The critical coupling of a well with an algebraic tail in three dimensions

(a) A particle in three dimensions has H = p² − λv, with ħ = 1, v = y²(1 + 2y) and y = 1/(1 + r²). Enclose the coupling λ₁ above which it has a negative level with angular momentum ℓ = 1.
(b) As in (a), with ℓ = 2.
(c) As in (a), with ℓ = 3.

Bounds are rounded outwards (lower ones down, upper ones up). Gaps and percentages come from the rounded numbers as printed.

(a) Writing ψ = rYf(r), with Y a spherical harmonic, makes f a radial function in 5 dimensions, with ∇²f = f″ + 4f′/r and weight r⁴. Below, f, g, h and both sides of the rule for −∇² carry an unwritten factor y^(3/2), which gives the zero-energy decay. Let G invert f ↦ −∇²f; here −∇² takes yⁿ to (4n + 6)[(n + 5/2)yⁿ⁺² − nyⁿ⁺¹]. Then 1/λ₁ is the top eigenvalue of the positive Birman–Schwinger operator K = Gv. The trace of K is ∫rv dr/3 = 1/3, so λ₁ ≥ 3.

For f > 0 and g = Kf, −∇²g = vf, so Barta's inequality and the Rayleigh quotient of g give inf f/g ≤ λ₁ ≤ ∫vfg/∫vg². Integrals use ∫yⁿ⁺¹/∫yⁿ = (2n + 1)/(2(n + 3)) with that factor squared and the weight, in units of ∫y².

With f = 1, vf = y² + 2y³ and g = (1/105)h, where h = 11 + 6y.
  (11 + 6y)(f/g − 37/6) = 223/6 − 37y ≥ 0
  ∫vfh = 11 + 14 + 7/2 = 57/2
  ∫vh² = 121 + 187 + 175/2 + 27/2 = 409
So λ₁ ≥ 37/6 > 6.1666 and λ₁ ≤ 105·(57/2)/409 = 5985/818 < 7.3167.

With f = 11 + 6y, vf = 11y² + 28y³ + 12y⁴ and g = (1/315)h, where h = 431 + 300y + 60y².
  (431 + 300y + 60y²)(f/g − 27/4) = 2223/4 − 135y − 405y² = (1 − y)(540 + 405y) + 63/4 ≥ 0
  ∫vfh = 4741 + 7684 + 4151 + 990 + 1485/16 = 282541/16
  ∫vh² = 185761 + 315061 + 192185 + 59895 + 155925/16 + 10725/16 = 6106541/8
So λ₁ ≥ 27/4 = 6.75 and λ₁ ≤ 315·(282541/16)/(6106541/8) < 7.2874.

So 6.7500 ≤ λ₁ ≤ 7.2874, a gap of 7.4% of λ₁ itself. Numerically (uncertified) λ₁ ≈ 7.28137. On the same scale the lower bounds 3.0000, 6.1666 and 6.7500 miss it by 59%, 15% and 7.3%, and the upper bounds 7.3167 and 7.2874 by 0.49% and 0.083%.

(b) Writing ψ = r²Yf(r), with Y a spherical harmonic, makes f a radial function in 7 dimensions, with ∇²f = f″ + 6f′/r and weight r⁶. Below, f, g, h and both sides of the rule for −∇² carry an unwritten factor y^(5/2), which gives the zero-energy decay. Let G invert f ↦ −∇²f; here −∇² takes yⁿ to (4n + 10)[(n + 7/2)yⁿ⁺² − nyⁿ⁺¹]. The trace of K is ∫rv dr/5 = 1/5, so λ₁ ≥ 5.

Integrals use ∫yⁿ⁺¹/∫yⁿ = (2n + 3)/(2(n + 5)) with that factor squared and the weight, in units of ∫y².

With f = 1, vf = y² + 2y³ and g = (1/315)h, where h = 13 + 10y.
  (13 + 10y)(f/g − 41/3) = 412/3 − 410y/3 ≥ 0
  ∫vfh = 13 + 18 + 45/8 = 293/8
  ∫vh² = 169 + 299 + 1395/8 + 275/8 = 2707/4
So λ₁ ≥ 41/3 > 13.66 and λ₁ ≤ 315·(293/8)/(2707/4) = 92295/5414 < 17.05.

So 13.66 ≤ λ₁ ≤ 17.05, a gap of 20% of λ₁ itself. Numerically (uncertified) λ₁ ≈ 16.875. On the same scale the lower bounds 5.00 and 13.66 miss it by 70% and 19%, and the upper by 1.0%.

(c) Writing ψ = r³Yf(r), with Y a spherical harmonic, makes f a radial function in 9 dimensions, with ∇²f = f″ + 8f′/r and weight r⁸. Below, f, g, h and both sides of the rule for −∇² carry an unwritten factor y^(7/2), which gives the zero-energy decay. Let G invert f ↦ −∇²f; here −∇² takes yⁿ to (4n + 14)[(n + 9/2)yⁿ⁺² − nyⁿ⁺¹]. The trace of K is ∫rv dr/7 = 1/7, so λ₁ ≥ 7.

Integrals use ∫yⁿ⁺¹/∫yⁿ = (2n + 5)/(2(n + 7)) with that factor squared and the weight, in units of ∫y².

With f = 1, vf = y² + 2y³ and g = (1/693)h, where h = 15 + 14y.
  (15 + 14y)(f/g − 119/5) = 336 − 1666y/5 ≥ 0
  ∫vfh = 15 + 22 + 77/10 = 447/10
  ∫vh² = 225 + 435 + 2849/10 + 637/10 = 5043/5
So λ₁ ≥ 119/5 = 23.8 and λ₁ ≤ 693·(447/10)/(5043/5) = 103257/3362 < 30.72.

So 23.80 ≤ λ₁ ≤ 30.72, a gap of 23% of λ₁ itself. Numerically (uncertified) λ₁ ≈ 30.256. On the same scale the lower bounds 7.00 and 23.80 miss it by 77% and 21%, and the upper by 1.5%.